Solvable potentials from below for a quartic single well

(a) A particle on the line has H = −d²/dx² + V with V = x⁴ + x³/4 − x²/2 + 2x (ħ²/2m = 1). E₀ < E₁ < … are its levels. Bound the first levels from below, each by its own solvable potential, and enclose the spacing E₁ − E₀.
(b) As in (a), with V = 2x⁴ + x³/4 − x²/2 + 2x.

Bounds are rounded outwards (lower ones down, upper ones up). Percentages and bounds on E₁ − E₀ come from the rounded numbers as printed.

(a) By the min–max principle, V ≥ V₀ + C everywhere puts each level at least C above the matching level of V₀. The best V₀ can differ for each n.

Level n = 0. The harmonic potential V₀ = 36x²/25 + 288x/125 has levels eₙ = (6/5)(2n + 1) − 576/625. Since
  V − V₀ + 51/50 = x⁴ + x³/4 − 97x²/50 − 38x/125 + 51/50 = (x² + x/8 − 1)² + (71/1600)(x − 216/355)² + 317/88750 ≥ 0
min–max gives E₀ ≥ 174/625 − 51/50 = −927/1250.

Level n = 1. The harmonic potential V₀ = 9x²/4 + 9x/4 has levels eₙ = (3/2)(2n + 1) − 9/16. Since
  V − V₀ + 51/25 = x⁴ + x³/4 − 11x²/4 − x/4 + 51/25 = (x² + x/8 − 7/5)² + (1/32)(x + 8/5)² + x²/320 ≥ 0
min–max gives E₁ ≥ 63/16 − 51/25 = 759/400.

Level n = 2. With the same comparison to V₀ = 9x²/4 + 9x/4, min–max gives E₂ ≥ 111/16 − 51/25 = 1959/400.

Upper bounds. The eigenvalues of H on any two-dimensional subspace, its Ritz values, lie above E₀ and E₁ in turn. Take φ = e^(−5(x + 1/3)²/6) and the orthogonal χ = (x + 1/3)φ. Matrix elements are taken as (g, Hh) = ∫(g′h′ + Vgh). Averaging over the normalized φ², x is Gaussian with mean −1/3 and variance 3/10, so ⟨x⟩ = −1/3, ⟨x²⟩ = 37/90, ⟨x³⟩ = −91/270, ⟨x⁴⟩ = 3907/8100, ⟨x⁵⟩ = −2747/4860 and ⟨x⁶⟩ = 132959/145800. Then
  (φ, Hφ) = ⟨x⁴ + x³/4 + 41x²/18 + 104x/27 + 25/81⟩ = 3907/8100 − 91/1080 + 1517/1620 − 104/81 + 25/81 = 5819/16200
  (φ, Hχ) = ⟨x⁵ + 7x⁴/12 + 85x³/36 + 83x²/18 − 2x/27 − 110/243⟩ = −2747/4860 + 27349/97200 − 1547/1944 + 3071/1620 + 2/81 − 110/243 = 1397/3600
  (χ, Hχ) = ⟨x⁶ + 11x⁵/12 + 23x⁴/9 + 583x³/108 − 11x²/54 − 386x/243 + 484/729⟩ = 132959/145800 − 30217/58320 + 89861/72900 − 53053/29160 − 407/4860 + 386/729 + 484/729 = 9901/10800
  ‖χ‖² = ⟨x² + 2x/3 + 1/9⟩ = 37/90 − 2/9 + 1/9 = 3/10
The Ritz values solve (E − 5819/16200)(E − 9901/3240) = 1951609/3888000, so E₀ ≤ 13831/8100 − √((809/600)² + 1951609/3888000) < 0.19 and E₁ ≤ 13831/8100 + √((809/600)² + 1951609/3888000) < 3.24.

So −0.75 ≤ E₀ ≤ 0.19 and 1.89 ≤ E₁ ≤ 3.24, which gives 1.70 ≤ E₁ − E₀ ≤ 3.99. Numerically (not certified) the levels are 0.097, 3.131 and 6.584, so the lower bounds −0.75, 1.89 and 4.89 miss by 28%, 41% and 56% of the first spacing.

(b) Level n = 0. The harmonic potential V₀ = 121x²/64 + 121x/64 has levels eₙ = (11/8)(2n + 1) − 121/256. Since
  V − V₀ + 1 = 2x⁴ + x³/4 − 153x²/64 + 7x/64 + 1 = 2(x² + x/16 − 5/8)² + (13/128)(x + 17/13)² + 75/1664 ≥ 0
min–max gives E₀ ≥ 231/256 − 1 = −25/256.

Level n = 1. The harmonic potential V₀ = 49x²/16 + 49x/24 has levels eₙ = (7/4)(2n + 1) − 49/144. Since
  V − V₀ + 11/6 = 2x⁴ + x³/4 − 57x²/16 − x/24 + 11/6 = (x + 1)²[2(x − 15/16)² + 79/1152] + (1/9)(x + 1/4)² ≥ 0
min–max gives E₁ ≥ 707/144 − 11/6 = 443/144.

Level n = 2. The harmonic potential V₀ = 4x² + 12x/5 has levels eₙ = 2(2n + 1) − 9/25. Since
  V − V₀ + 11/4 = 2x⁴ + x³/4 − 9x²/2 − 2x/5 + 11/4 = 2(x² + x/16 − 7/6)² + (61/384)(x − 104/305)² + 511/54900 ≥ 0
min–max gives E₂ ≥ 241/25 − 11/4 = 689/100.

Upper bounds. Take φ = e^(−(x + 1/6)²) and the orthogonal χ = (x + 1/6)φ. Averaging over the normalized φ², x is Gaussian with mean −1/6 and variance 1/4, so ⟨x⟩ = −1/6, ⟨x²⟩ = 5/18, ⟨x³⟩ = −7/54, ⟨x⁴⟩ = 149/648, ⟨x⁵⟩ = −653/3888 and ⟨x⁶⟩ = 3679/11664. Then
  (φ, Hφ) = ⟨2x⁴ + x³/4 + 7x²/2 + 10x/3 + 1/9⟩ = 149/324 − 7/216 + 35/36 − 5/9 + 1/9 = 619/648
  (φ, Hχ) = ⟨2x⁵ + 7x⁴/12 + 85x³/24 + 47x²/12 − 4x/3 − 17/54⟩ = −653/1944 + 1043/7776 − 595/1296 + 235/216 + 2/9 − 17/54 = 289/864
  (χ, Hχ) = ⟨2x⁶ + 11x⁵/12 + 131x⁴/36 + 649x³/144 − 193x²/72 − 65x/54 + 289/324⟩ = 3679/5832 − 7183/46656 + 19519/23328 − 4543/7776 − 965/1296 + 65/324 + 289/324 = 5585/5184
  ‖χ‖² = ⟨x² + x/3 + 1/36⟩ = 5/18 − 1/18 + 1/36 = 1/4
The Ritz values solve (E − 619/648)(E − 5585/1296) = 83521/186624, so E₀ ≤ 6823/2592 − √((161/96)² + 83521/186624) < 0.83 and E₁ ≤ 6823/2592 + √((161/96)² + 83521/186624) < 4.44.

So −0.10 ≤ E₀ ≤ 0.83 and 3.07 ≤ E₁ ≤ 4.44, which gives 2.24 ≤ E₁ − E₀ ≤ 4.54. Numerically (not certified) the levels are 0.746, 4.319 and 8.768, so the lower bounds −0.10, 3.07 and 6.89 miss by 24%, 35% and 53% of the first spacing.